How strongly can an electron–hole liquid bind?

Electrons of charge −1 and principal masses 1, 1 and 5 neutralize holes of charge 1 and principal masses 50, 50 and 150, in three dimensions, with Coulomb forces, in Hartree units. Both are fermions, whose numbers of flavours (spins and valleys, electrons first) are (4, 2), (4, 8), (6, 4), (12, 1) or (12, 2). We bound e, the least energy per hole over all numbers of particles.

The ratios of lower to upper bounds come from the printed numbers, and are rounded up.

Freeze one species, and let the other, with ν flavours and density ρ, move among them. By the Lieb–Thirring inequality its kinetic energy is at least K∫ρ^(5/3), with K = 0.3(6π²/(1.456ν))^(2/3)/m, where the geometric mean mass m is 1.71 for electrons and 72.12 for holes. Each step is rounded to the safe side.

Baxter's inequality bounds the whole Coulomb energy by −pΣ1/Dᵢ, Dᵢ being a moving particle's distance to the nearest frozen one, and p = 3. Add and subtract μ for each moving particle. Minimizing over ρ, the well (p/r − μ)₊ around each frozen particle costs at most w/√μ, with w = (π²/2)(0.6/K)^(3/2)p³. So e ≥ −μ − w/√μ.

Flavours | (4, 2) | (4, 8) | (6, 4) | (12, 1) | (12, 2)
electrons move: K | 0.8234 | 0.8234 | 0.6283 | 0.3958 | 0.3958
w | 82.88 | 82.88 | 124.4 | 248.7 | 248.7
best μ | 12.0 | 12.0 | 15.7 | 24.9 | 24.9
e ≥ | −36.0 | −36.0 | −47.1 | −74.8 | −74.8
holes move: K | 0.03099 | 0.01229 | 0.01952 | 0.04919 | 0.03099
w | 11351 | 45450 | 22707 | 5677 | 11351
best μ | 318 | 802 | 505 | 200 | 318
e ≥ | −955 | −2407 | −1516 | −602 | −955

Thomas–Fermi theory keeps the screening. By Teller's theorem its molecules lie above their separate atoms. For an atom of charge z, any screened potential zχ(br)/r with χ(0) = 1 gives E ≥ −1.6π(0.6/K)^(3/2)z^(5/2)I/√b − z²bJ/2, with I = ∫χ^(5/2)dy/√y and J = ∫χ′²dy. The best b turns that into −cz^(7/3)/K.

χ(y) | I, a Beta function | J | c ≤
(1 − y), cut at 1 | B(1/2, 7/2) = 0.9817 | 1 | 2.609
(1 − y)⁵, cut at 1 | B(1/2, 27/2) = 0.4869 | 25/9 | 2.298
(1 + y)^(−3) | B(1/2, 7) = 0.6820 | 9/7 | 2.225
(1 + y)^(−11/2) | B(1/2, 53/4) = 0.4915 | 121/48 | 2.239

By the Lieb–Oxford inequality, exchange and correlation gain at most 1.64∫ρ^(4/3). A share x of the kinetic energy caps that at 1.64²/(4xK) for each moving particle. So e ≥ −a/(1 − x) − s/x, which at best is −(√a + √s)², with the atoms' a = 2.225/K and s = 0.6724/K. Finally, split H = (T₁ + θV) + (T₂ + (1 − θ)V) to use both kinetic energies. Bounds −A and −B go with the coupling's square, so e ≥ −θ²A − (1 − θ)²B, or −AB/(A + B) at best.

Flavours | (4, 2) | (4, 8) | (6, 4) | (12, 1) | (12, 2)
electrons move: a | 2.703 | 2.703 | 3.542 | 5.622 | 5.622
s | 0.8167 | 0.8167 | 1.071 | 1.699 | 1.699
e ≥ | −6.50 | −6.50 | −8.51 | −13.6 | −13.6
holes move: a | 71.80 | 181.1 | 114.0 | 45.24 | 71.80
s | 21.70 | 54.72 | 34.45 | 13.67 | 21.70
e ≥ | −173 | −435 | −274 | −109 | −173
electrons' θ, by Teller | 0.96 | 0.99 | 0.97 | 0.89 | 0.93
e ≥, both, by Baxter | −34.7 | −35.5 | −45.7 | −66.6 | −69.4
e ≥, both, by Teller | −6.27 | −6.41 | −8.26 | −12.1 | −12.7

From above, distant excitons with a spherical 1s orbital and the direction-averaged reduced mass 450/337 give e ≤ −0.6676. Fermi seas at hole density n give tn^(2/3) − un^(1/3), or −u²/(4t) at best.

Flavours | (4, 2) | (4, 8) | (6, 4) | (12, 1) | (12, 2)
t, kinetic | 1.098 | 1.074 | 0.8324 | 0.5718 | 0.5484
u, exchange | 1.274 | 1.008 | 1.055 | 1.291 | 1.104
e ≤, seas | −0.369 | −0.236 | −0.334 | −0.728 | −0.555
best lower/best upper | 9.40 | 9.61 | 12.4 | 16.7 | 19.1

So the matter is stable, and its binding is known to within a factor that runs from 9.40 to 19.1.